Choosing N-representability conditions beyond P, Q and G: the valence electrons of BS⁺ at 2.15 Å

BS⁺, with its nuclei 2.15 Å apart along z. We keep 8 electrons in 8 localized RHF/cc-pVDZ orbitals, and freeze the other 12. Filled in the mean field: 1 = σ(B–S), 2 = s(S), 3 = px(S), 4 = py(S). Empty: 5 = pz(B), 6 = px(B), 7 = py(B), 8 = σ*(B–S).

H = Σ h_pq E_pq + ½ Σ (pq|rs)(E_pq E_rs − δ_qr E_ps), where E_pq = a_p†a_q + b_p†b_q, and a and b annihilate up and down electrons. Our bounds are for this finite model, defined by these rounded integrals, with h_pq = h_qp, (pq|rs) = (qp|rs) = (rs|pq) and all others zero. Repulsion integrals under 15 were replaced by their mean field. All energies are in millihartree.
h11 = −3006, h22 = −3827, h33 = −3213, h44 = −3213, h55 = −2535, h66 = −2565, h77 = −2565, h88 = −3199, h12 = −131, h15 = −311, h18 = 257, h25 = 158, h28 = 191, h36 = 199, h47 = 199, h58 = 125
(11|11) = 475, (11|22) = 276, (11|33) = 282, (11|44) = 282, (11|55) = 464, (11|66) = 437, (11|77) = 437, (11|88) = 307, (22|22) = 527, (22|33) = 456, (22|44) = 456, (22|55) = 242, (22|66) = 256, (22|77) = 256, (22|88) = 472, (33|33) = 438, (33|44) = 393, (33|55) = 251, (33|66) = 271, (33|77) = 259, (33|88) = 406, (44|44) = 438, (44|55) = 251, (44|66) = 259, (44|77) = 271, (44|88) = 406, (55|55) = 509, (55|66) = 426, (55|77) = 426, (55|88) = 272, (66|66) = 445, (66|77) = 402, (66|88) = 278, (77|77) = 445, (77|88) = 278, (88|88) = 464
(12|12) = 15, (13|13) = 15, (14|14) = 15, (15|15) = 92, (16|16) = 79, (17|17) = 79, (18|18) = 50, (23|23) = 94, (24|24) = 94, (25|25) = 15, (28|28) = 97, (34|34) = 22, (36|36) = 48, (38|38) = 24, (47|47) = 48, (48|48) = 24, (56|56) = 24, (57|57) = 24, (67|67) = 22, (68|68) = 15, (78|78) = 15
(11|12) = 18, (11|15) = 35, (11|18) = 59, (11|25) = 27, (11|28) = −56, (11|36) = 58, (11|47) = 58, (11|58) = 16, (22|15) = 48, (22|18) = −75, (22|25) = −49, (22|36) = −78, (22|47) = −78, (33|15) = 45, (33|18) = −50, (33|25) = −36, (33|28) = −20, (33|36) = −63, (33|47) = −51, (44|15) = 45, (44|18) = −50, (44|25) = −36, (44|28) = −20, (44|36) = −51, (44|47) = −63, (55|18) = 69, (55|25) = 35, (55|28) = −49, (55|36) = 61, (55|47) = 61, (66|18) = 63, (66|25) = 22, (66|28) = −38, (66|36) = 60, (66|47) = 50, (77|18) = 63, (77|25) = 22, (77|28) = −38, (77|36) = 50, (77|47) = 60, (88|15) = 51, (88|18) = −60, (88|25) = −33, (88|36) = −49, (88|47) = −49
(12|15) = 20, (12|28) = −33, (13|16) = 28, (14|17) = 28, (15|58) = 23, (16|68) = 30, (17|78) = 30, (18|25) = 20, (18|36) = 40, (18|47) = 40, (23|26) = −33, (24|27) = −33, (25|36) = 23, (25|47) = 23, (36|47) = 39

How cheaply can we bound the energy E of the lowest singlet to within 10? The variational 2-RDM (two-electron reduced density matrix) lower bound, or bootstrap, is a semidefinite program. Its unknowns are the one- and two-body moments (expectation values), and it minimizes ⟨H⟩ under conditions that the true state meets. The moments that it finds, the minimizer, need not be those of any state. They can be taken real, and averaged over spin rotations and the changes of orbitals' signs that leave H unchanged. We start with the sum rules ⟨N⟩ = 8, ⟨E_pq N⟩ = 8⟨E_pq⟩ and ⟨S²⟩ = 0, and with ⟨O†O⟩ ≥ 0 for every O that removes two electrons (the P condition), adds two (Q) or moves one (G). At each step we try further conditions, going on to larger ones, up to a limit, if none gains much. We shortlist them by their results, and from that list keep the cheapest that meets the target, or else the cheapest that gains at least half as much as the best.

For orbital 1, say, α1 = a1†a1, β1 = b1†b1, α1′ = 1 − α1, n1 = E11, m1 = 2 − n1, S1 is its spin, and s1 and d1 project on single and double occupation. A configuration lists the number of electrons in each orbital. The upper bound comes from a truncated configuration-interaction (CI) trial state, here CISDT (up to three electrons moved from 22121000), at −16710.88. Its main configurations, with their weights rounded down, are 22121000 40.7%, 22120001 39.9%, 12121001 8.5%, 12122000 2.7%, 12110012 0.83%, 22021100 0.76%. We build several such states with the help of full CI, which is affordable here, and pick one with a small error. Full CI also guides the search, by showing how much is left to gain. Numbers are computed in floating point unless they are called proved. Proved bounds are rounded outwards. Unproved energies and gains can be off by 1 in their last digit, as we round them so that they add up. Working uses the printed numbers, an expectation value given without working uses the unrounded moments, and a 0 may be a small number rounded.

Step 1. P, Q and G give −16751.78, which leaves a gap of 40.90. We show a few of the moments, rounded, in units of 10⁻³. We mostly pick ones that differ a lot from the trial state's, or that a test below depends on.
moment | meaning | trial state | minimizer
d6 | px(B) doubly occupied | 10 | 34
m3 | holes in px(S) | 1011 | 622
m4 | holes in py(S) | 29 | 622
S3·S6 | spin correlation of px(S) and px(B) | 0 | −31
S4·S5 | spin correlation of py(S) and pz(B) | −1 | −151
E63 | an electron from px(S) to px(B) | −90 | −21
E74 | an electron from py(S) to py(B) | −14 | −21
Against the trial state, the minimizer changes the terms of H that move no electrons by +68.2. Among the others, it saves most on moving an electron from py(S) to py(B) (−16.5), then an electron from px(S) to px(B) (−15.1), then an electron from σ(B–S) to σ*(B–S) (−13.1).
With K = n5 + n6 + n7 + n8 electrons excited, ⟨K(K − 1)⟩/⟨K⟩ would be 1 for double excitations alone. It is 0.47 in the trial state and 1.04 in the minimizer, whose excitations come in larger bunches.

Erdahl's T1 condition is ⟨O†O + OO†⟩ ≥ 0 for any sum O of products of three annihilators. The three-body terms cancel. T2 is like T1, but for products of a creator followed by two annihilators. The negative eigenvalues of the whole T1 matrix, over spin orbitals, add up to −889 in those units, with most weight on products of the orbitals 158 (4%), 345 (4%), 168 (4%) and 178 (4%). Those of T2 add up to −4498, led by 6†36 (2%), 7†47 (2%), 1†18 (2%) and 6†47 (2%).

To find the numbered tests, we scan thousands of simple inequalities at the minimizer, and pick a few that it breaks, favouring short ones with a large estimated gain.

(1) This tests the amplitude for moving an electron from px(S) to px(B) with the T2 operators u = b6†a3a6 and v = b3†a3a6, writing (u,v) for ⟨u†v + vu†⟩.
(u,u) = ⟨α3α6β6′ + α3′α6′β6⟩ = ⟨α6 − α3′α6 + α3′β6 − α6β6⟩ = 51 − 45 + 24 − 34 = −4, which is already impossible
(v,v) = ⟨α3β3′α6 + α3′β3α6′⟩ = ⟨α3′ − α3′β3′ − α3′α6 + β3′α6⟩ = 311 − 58 − 45 + 24 = 232
(u,v) = ⟨b6†b3α3′ − b6†b3α6⟩ = −56 − (−10) = −46
For O = 6u + v, (O,O) = 36(−4) + 232 + 12(−46) = −464, which is impossible. The trial state gives 190.

Braces limit O to some orbitals. Three sets in braces give the orbitals for each of O's three factors. Doublet or quartet limits O to that spin. We can ask that a few orbitals have a positive reduced density matrix, with only the electron numbers and spins that the other orbitals can complete. Its higher moments are new unknowns, shared with any other condition on those orbitals.
A condition's cost is its number of Lagrange multipliers: one for an equation or inequality, and r(r + 1)/2 for each spin block with r rows, which makes 6304 for P, Q and G. Its least eigenvalue is that of its matrix at the current minimizer, in the moments' units, with a row for each distinct product of operators. Its gain is the rise in the bound when we add it and solve again. A density matrix has a row for each allowed state. Higher moments are chosen to make the least eigenvalue as large as possible, even where kept conditions share them.
To search for good orbitals for a type of condition, we estimate the gains of many choices, solve with up to three of the most promising, and list the best. Other candidates may just take the orbitals of a numbered test. In all we solve with 9 conditions, and list 6.
condition | cost | least eigenvalue | gain
density matrix of {3,6} | 15 | −3.3 | 0.50
T2 on {1,5,8}†{8}{1,5} | 99 | −14 | 1.88
density matrix of {1,5,8} | 105 | −1.5 | 4.69
quartet T2 on {1,5,8}†{1,6,8}{5,6,8} | 171 | −17 | 2.73
quartet T1 on {1,2,3,5,6,8} | 210 | −9.1 | 0.79
density matrices of {1,5,8}, {3,4,6} and {3,6,7} | 315 | −1.5 | 6.28
We keep the density matrix of {1,5,8}, and the gap falls to 36.21.

Step 2. The unit is now 10⁻⁴.
moment | meaning | trial state | minimizer
d6 | px(B) doubly occupied | 102 | 331
m3 | holes in px(S) | 10105 | 5869
m4 | holes in py(S) | 289 | 5869
S3·S6 | spin correlation of px(S) and px(B) | 0 | −318
E74 | an electron from py(S) to py(B) | −143 | −12
⟨K(K − 1)⟩/⟨K⟩ is 1.02, against 0.47 in the trial state.

The negative eigenvalues of T1 add up to −7943, led by 346 (5%), 347 (5%), 167 (3%) and 168 (3%). Those of T2 add up to −36549, led by 6†36 (3%), 7†47 (3%), 6†47 (2%) and 7†36 (2%).

(2) The spin of px(B) can't pair fully with px(S) and py(S) at once. They have spin j ≤ 1, and its product with a spin ½ is at least −(j + 1)/2. So S6·(S3 + S4) ≥ −s6.
⟨s6 + S3·S6 + S4·S6⟩ = 309 + (−318) + (−108) = −117, which is impossible. The trial state gives 165.

(3) W = 2 S3·S6 + S4·S6 vanishes unless px(B) has an unpaired electron. If only orbital 3 has one too, W ≥ −3/2, and if only 4 has, W ≥ −¾. If both have, W is ¾ in the quartet and −¾ ± ½√3 in the doublets. So, rounding down, W ≥ −(13/8) s6.
⟨(13/8) s6 + 2 S3·S6 + S4·S6⟩ = (13/8)(309) + 2(−318) + (−108) ≈ −242, which is impossible. The trial state gives 268. Mixing in 242/510 ≈ 47% of the trial state would repair it, so alone it can close at most that much of the gap.

(4) X = α3′ + β6 − α6 takes integer values, so X(X − 1) ≥ 0.
⟨½X(X − 1)⟩ = ⟨α6 − α3′α6 + α3′β6 − α6β6⟩ = 486 − 443 + 231 − 331 = −57, which is impossible. The trial state gives 82.

We solve with 23 conditions, and list 12. From a long list like this one we also drop some at random, but never the best of all.
condition | cost | least eigenvalue | gain
(3) alone | 1 | – | 0.27
density matrix of {3,6} | 15 | −33 | 0.43
(4) for every choice of orbitals | 56 | – | 0.23
T1 on {3,4}{4,6}{4,6,7} | 101 | −183 | 0.11
density matrix of {3,4,6} | 105 | −14 | 1.51
density matrix of {4,6,7} | 105 | −12 | 0.87
(2) for every choice of orbitals | 168 | – | 0.44
quartet T1 on {1,2,3,5,6,8} | 210 | −78 | 0.39
T2 on {4,6,7}†{3,4}{6,7} | 378 | −182 | 1.73
T1 on {1,2,3,5,8} | 875 | −45 | 0.44
density matrix of {3,4,6,7} | 945 | −9.2 | 6.75
quartet T2 on {3,4,6,7}†{6,7}{1,3,4,5,7,8} | 990 | −228 | 3.58
We keep the density matrix of {3,4,6,7}, and the gap falls to 29.46.

Step 3. The unit is now 10⁻³.
moment | meaning | trial state | minimizer
m3 | holes in px(S) | 1011 | 552
m4 | holes in py(S) | 29 | 552
S4·S5 | spin correlation of py(S) and pz(B) | −1 | −169
E74 | an electron from py(S) to py(B) | −14 | −6
E81E63 | electrons from σ(B–S) to σ*(B–S) and from px(S) to px(B) | −21 | −135
⟨K(K − 1)⟩/⟨K⟩ is 0.91, against 0.47 in the trial state.

The negative eigenvalues of T1 add up to −450, led by 345 (7%), 158 (6%), 168 (5%) and 178 (5%). Those of T2 add up to −2296, led by 6†58 (2%), 7†58 (2%), 1†18 (2%) and 1†15 (2%).

We solve with 24 conditions, and list 12.
condition | cost | least eigenvalue | gain
T1 on {3,6}{4,7}{1,5,8} | 378 | −12 | 0.74
T2 on {1,2,5,8}†{1,2}{5,8} | 664 | −3.8 | 0.83
T1 on {1,2,5,7,8} | 875 | −4.3 | 0.33
density matrix of {1,2,5,8} | 945 | −0.20 | 4.66
quartet T2 on {3,4,6,7}†{6,7}{1,3,4,5,7,8} | 990 | −2.3 | 0.05
density matrices of {1,2,4,8} and {1,2,5,8} | 1890 | −0.20 | 4.70
quartet T2 on {1,6,7}†{1,4,5,6,7,8}{3,4,5,6,7,8} | 2016 | −5.8 | 1.09
T1 on {1,2,3,4,5,8} | 2695 | −12 | 0.86
T2 on {1,3,5,6,8}†{1,3,8}{3,5,6,8} | 6085 | −14 | 1.46
T2 on {1,4,5,7,8}†{1,4,5,8}{1,2,4,7,8} | 14575 | −19 | 2.83
all of T1 | 15792 | −22 | 5.68
T2 on {1,3,4,5,6,7,8}†{1,5,8}{1,3,4,5,6,7,8} | 32361 | −20 | 6.64
The last addition has cut the gain of quartet T2 on {3,4,6,7}†{6,7}{1,3,4,5,7,8} from 3.58 to 0.05. We keep the density matrix of {1,2,5,8}, and the gap falls to 24.80.

Step 4.
moment | meaning | trial state | minimizer
m3 | holes in px(S) | 1011 | 550
m4 | holes in py(S) | 29 | 550
S4·S5 | spin correlation of py(S) and pz(B) | −1 | −173
E74 | an electron from py(S) to py(B) | −14 | −4
E81E63 | electrons from σ(B–S) to σ*(B–S) and from px(S) to px(B) | −21 | −132
Against the trial state, the minimizer changes the terms of H that move no electrons by +30.8. Among the others, it saves most on moving two electrons from σ(B–S) and px(S) to px(B) and σ*(B–S) (−8.8), then an electron from py(S) to py(B) (−8.7), then an electron from σ(B–S) to σ*(B–S) (−8.3).
⟨K(K − 1)⟩/⟨K⟩ is 0.88, against 0.47 in the trial state.

The negative eigenvalues of T2 add up to −1892, led by 1†34 (2%), 6†58 (2%), 7†58 (2%) and 6†68 (2%).

A triangle inequality says that the probabilities of an occupation pattern on three spin orbitals and of its opposite have a nonnegative sum.
We solve with 6 conditions, and list 5.
condition | cost | least eigenvalue | gain
density matrices of {1,2,3}, {1,2,4}, {1,3,6} and {1,4,7} | 420 | −0.28 | 0.85
density matrix of {4,5,7,8} | 945 | −0.29 | 0.82
all triangle inequalities | 1120 | 3.2 | 0.00
T2 on {1,3,4,5,6,7,8}†{1,5,8}{1,3,4,5,6,7} | 30765 | −21 | 4.75
T2 on {1,3,4,5,6,7,8}†{1,5,8}{1,3,4,5,6,7,8} | 32361 | −23 | 5.48
We keep T2 on {1,3,4,5,6,7,8}†{1,5,8}{1,3,4,5,6,7}, and the gap falls to 20.05.

In one more step we solve with 3 conditions, but the one that we would keep narrows the gap by only 9%. We stop without it.

T2′ extends T2 by letting each of its two squares add its own single annihilators, on any of the same orbitals, to O.
These four additions cost 32760, and fall short of the target. Leaving out each addition in turn would lose 0.00, 4.85, 3.49 and 4.75. For comparison, P, Q and G would leave 30.26 with all of T1 at a cost of 15792, or 8.47 with all of T2′ at a cost of 164856.

For the conditions that we kept, the Lagrange multipliers write H as a constant plus terms with nonnegative expectation values (a sum-of-squares certificate, too long to print). Rounding them and the trial state, checking in exact arithmetic and rounding the result outwards proves −16730.93 ≤ E ≤ −16710.87.
Evaluating the certificate in the trial state shows where the remaining gap is, rounded so as to add up: 1.58 in P, 2.01 in Q, 7.15 in G, 0.26 in the density matrix of {1,5,8}, 1.94 in the density matrix of {3,4,6,7}, 1.58 in the density matrix of {1,2,5,8} and 5.53 in T2 on {1,3,4,5,6,7,8}†{1,5,8}{1,3,4,5,6,7}. Full CI gives −16712.67, so 1.79 of the gap is the trial state's own error.